Stretching zero-point energy of ClNO

Consider the 2 bonds of ClNO, leaving out all other motion: 1 is N–Cl (1.990 Å, a = 1.08 Å⁻¹); 2 is N–O (1.128 Å, a = 2.53 Å⁻¹). With Δrᵢ a bond's extension and aᵢ its Morse parameter, let xᵢ = aᵢΔrᵢ ∈ ℝ, pᵢ = −i∂/∂xᵢ and yᵢ = 1 − exp(−xᵢ). Wilson's kinetic matrix and B3LYP/def2-TZVPP force constants, rounded and without couplings under 0.4%, give symmetric matrices g and f. In cm⁻¹, H = p·gp + y·fy, with

p·gp = 1.97p₁² + 14.5p₂² − 2.7p₁p₂,
y·fy = 27200y₁² + 66000y₂² + 27000y₁y₂.

Bound its lowest eigenvalue E. All claims are about this model, not about experiment.

Bounds, including any figure marked "at least" or "at most", are rounded outwards (lower ones down, upper ones up); within lower bounds, ε and d·η/2 are rounded up, and the bonds' energies down, while the full N is shrunk slightly. The percentages below come from the printed numbers.

Uncoupled, each bond would be a Morse oscillator with energy √(gᵢᵢfᵢᵢ) − gᵢᵢ/4, in all 230.990 + 974.639 = 1205.629. Since |2gᵢⱼpᵢpⱼ| ≤ ε(gᵢᵢpᵢ² + gⱼⱼpⱼ²) for ε = |gᵢⱼ|/√(gᵢᵢgⱼⱼ), and likewise for f, paying for the cross terms leaves the shares (0.747, 0.747) of the gᵢᵢ and (0.681, 0.681) of the fᵢᵢ. So E ≥ 164.73 + 695.02 = 859.75, and with one quantum in bond 1 the next level is at least 1187.01.

Completing a square with any vector field F(x) gives p·gp ≥ div F − F·g⁻¹F. Take F = N(y − η) for a matrix N with diagonal d, so that div F = Σdᵢ(1 − yᵢ), and put η = f⁻¹d/2. What remains is a quadratic form, and

E ≥ tr N − d·η/2 whenever f − Nᵀg⁻¹N ⪰ 0.

For N = diag(206.4, 919.2) that matrix has the pivots 4100, 6.48, and E ≥ 1125.6 − 3.21. The choice N = √(gf) makes the matrix vanish. Its trace is half the sum of the harmonic frequencies 431.3, 1926.3, which before their rounding is at least 1178.774. It has d = (206.19, 972.59) and η = (0.000148, 0.00734), whose unrounded values give d·η/2 ≤ 3.584. A rounded version that passes the test exactly is N = [206.18, −53.03; 134.91, 972.58], which gives 1175.176.

From above, take the product of exp(−bᵢ(1 − mᵢ)xᵢ + bᵢyᵢ), with b = (117.5, 67.47) and means ⟨y⟩ = m = (0.000642, 0.00728). Its energy is 601.26 (kinetic) + 601.22 (variances) + 3.64 (m·fm). Ritz's method multiplies it by polynomials in y. Each distance below is to the best opposite bound, 1175.196 or 1175.239, relative to the anharmonic correction 3.584.

method | bound | distance | time
N diagonal | ≥ 1122.39 | 1470% | 20 ms
N full (4 entries) | ≥ 1175.190 | 1.4% | 2 ms
degree 0 (1 function) | ≤ 1206.2 | 865% | 10 ms
degree 2 (6 functions) | ≤ 1176.3 | 31% | 10 ms
degree 4 (15 functions) | ≤ 1175.277 | 2.3% | 10 ms
degree 6 (28 functions) | ≤ 1175.240 | 1.2% | 10 ms
degree 8 (45 functions) | ≤ 1175.239 | 1.2% | 10 ms

Temple's inequality, with the variance 0.4932 at degree 8 and the next level's bound 1187.01, gives E ≥ 1175.196. That beats the full N. So 1175.196 ≤ E ≤ 1175.239 for ClNO, and the uncoupled value is too high by at least 30.

Relative to the diagonal, bonds 1 and 2 are coupled by −0.253 in g and 0.319 in f, and their y's have correlation −0.225 in the Ritz state. Ignoring it costs at most 53 from below (N diagonal) and at most 32 from above (a product).

Gaps and ratios use the printed bounds unless stated. Intermediate decimals and uncertified values are each rounded from full precision. The final lower bound is from Temple's inequality. The rounded N that is printed proves less.